Ground-state phase diagram of the Ising model on the stuffed honeycomb lattice

The infinite stuffed honeycomb lattice consists of the integer points (x, y), of type A where x − y is divisible by 3 and B elsewhere, with metric R² = x² + xy + y². Each site has a spin σ = ±1, and H = Σ J σᵢσⱼ + Σ Y σᵢσⱼσₖσₗ, counting each pair once, with couplings labelled by symmetry class. Y acts on every image of the rhombus (0,0), (1,0), (0,1), (1,1) (1 per site).

class | R² | example | pairs per site
1 | 1 | (0,0) to (1,0), A–B | 2
1′ | 1 | (1,0) to (0,1), B–B | 1

Bound the ground-state energy per site, E₀, for all real J₁, J₁′ and Y.

With spatial averages C = ⟨σᵢσⱼ⟩ and U = ⟨σᵢσⱼσₖσₗ⟩, the energy per site is E = 2J₁C₁ + J₁′C₁′ + YU. An inequality that holds in every state of a small cluster can be averaged over all the cluster's symmetry images. That makes it a linear constraint on these moments in any configuration, periodic or not. Below, a, b, c, … are the values on a cluster's sites, in order, and brackets give the classes of their pairs.

On the equilateral triangle a (0,0), b (1,0), c (0,1) [ab, ac in class 1; bc in 1′], ⟨(b+c−a)²⟩ = 3 − 4C₁ + 2C₁′ ≥ 1, as the sum is odd, so L₁ = 1 − 2C₁ + C₁′ ≥ 0.
On the sites of L₁, (a+b+c)² ≥ 1 gives L₂ = 1 + 2C₁ + C₁′ ≥ 0.
On the rhombus a (0,0), b (1,0), c (0,1), d (1,1), add these lines, whose means follow the arrows:
  −(ab + ac + bd + cd) → −4C₁
  2abcd → 2U
Over 2⁴ states the least sum is −2, so L₃ = 1 − 2C₁ + U ≥ 0.
On the sites of L₃, add:
  ab + ac + bd + cd → 4C₁
  2abcd → 2U
Over 2⁴ states the least sum is −2, so L₄ = 1 + 2C₁ + U ≥ 0.
On a (2,−1), b (0,0), c (1,0), d (0,1), e (1,1), add:
  −3cd → −3C₁′
  ab + ae − 2be → 0, in a further class 2′, with R² = 3
  3bcde → 3U
Over 2⁵ states the least sum is −4, so L₅ = 4 − 3C₁′ + 3U ≥ 0.
On the sites of L₅, add:
  3cd → 3C₁′
  ab + ae − 2be → 0, in class 2′
  −3bcde → −3U
Over 2⁵ states the least sum is −4, so L₆ = 4 + 3C₁′ − 3U ≥ 0.

These, with the obvious 1 − C₁′ ≥ 0 and 1 − U ≥ 0, enclose a polytope with 9 vertices. As E is linear, its least value at a vertex bounds E₀ from below.

vertex | k with Lₖ = 0 | C₁ | C₁′ | U | E
I | 1, 3 | 1 | 1 | 1 | 2J₁ + J₁′ + Y
II | 1, 2, 3, 4 | 0 | −1 | −1 | −J₁′ − Y
III | 2, 4 | −1 | 1 | 1 | J₁′ + Y − 2J₁
IV | 1, 6 | 1/3 | −1/3 | 1 | (2J₁ − J₁′ + 3Y)/3
V | 3, 4, 5 | 0 | 1/3 | −1 | (J₁′ − 3Y)/3
VI | 1, 2, 6 | 0 | −1 | 1/3 | (Y − 3J₁′)/3
VII | 2, 6 | −1/3 | −1/3 | 1 | (3Y − 2J₁ − J₁′)/3
VIII | 3, 5 | 1/3 | 1 | −1/3 | (2J₁ + 3J₁′ − Y)/3
IX | 4, 5 | −1/3 | 1 | −1/3 | (3J₁′ − 2J₁ − Y)/3

Periodic structures realize these:
I: σ = +1 everywhere.
II: σ = −1 only where x − y ≡ 2 mod 3 (3-site cell).
III: σ = +1 on type A and σ = −1 on type B.
IV: σ = −1 only where x − y ≡ 0, 1, 5 mod 6 (6-site cell).
V: σ = −1 only where x − y ≡ 0, 1, 2 mod 6 (6-site cell).
VI: σ = −1 only where x − y ≡ 0, 2, 5 mod 6 (6-site cell).
VII: σ = −1 only where x + y ≡ 0 mod 2 (6-site cell).
VIII: σ = +1 only at (0,0), with periods (3,0), (0,3) (9-site √3×√3 cell).
IX: σ = −1 only at (0,0), (2,2), with periods (3,0), (0,3) (9-site √3×√3 cell).

As all 9 are realized, the bound is always exact. A realized vertex is a ground state wherever no adjacent vertex (in brackets) is lower, for example:
III: J₁ ≥ 0 (I), J₁ ≥ J₁′ + Y (II), J₁ ≥ J₁′ (VII), J₁ ≥ Y (IX).
IV: J₁ + J₁′ ≥ 0 (I), J₁ + J₁′ + Y ≤ 0 (VI), J₁ ≤ 0 (VII).
V: J₁′ ≤ 0 (II), J₁ + J₁′ + Y ≥ 0 (VIII), J₁′ + Y ≥ J₁ (IX).
VI: Y ≤ 0 (II), J₁ + J₁′ + Y ≥ 0 (IV), J₁′ + Y ≥ J₁ (VII).
VII: J₁′ ≥ J₁ (III), J₁ ≥ 0 (IV), J₁ ≥ J₁′ + Y (VI).
VIII: J₁ + Y ≥ 0 (I), J₁ + J₁′ + Y ≤ 0 (V), J₁ ≤ 0 (IX).
IX: Y ≥ J₁ (III), J₁ ≥ J₁′ + Y (V), J₁ ≥ 0 (VIII).

The last table starts from the box in which each moment has its own range, and admits the Lₖ by cluster size. It counts the region's vertices and those that a structure realizes. The searches whose results were kept took 0.3 s.

inequalities | vertices | realized | relative volume
none | 8 | 2 | 3.12
up to 3 sites | 6 | 3 | 1.56
up to 4 sites | 5 | 3 | 1.04
up to 5 sites | 9 | 9 | 1.00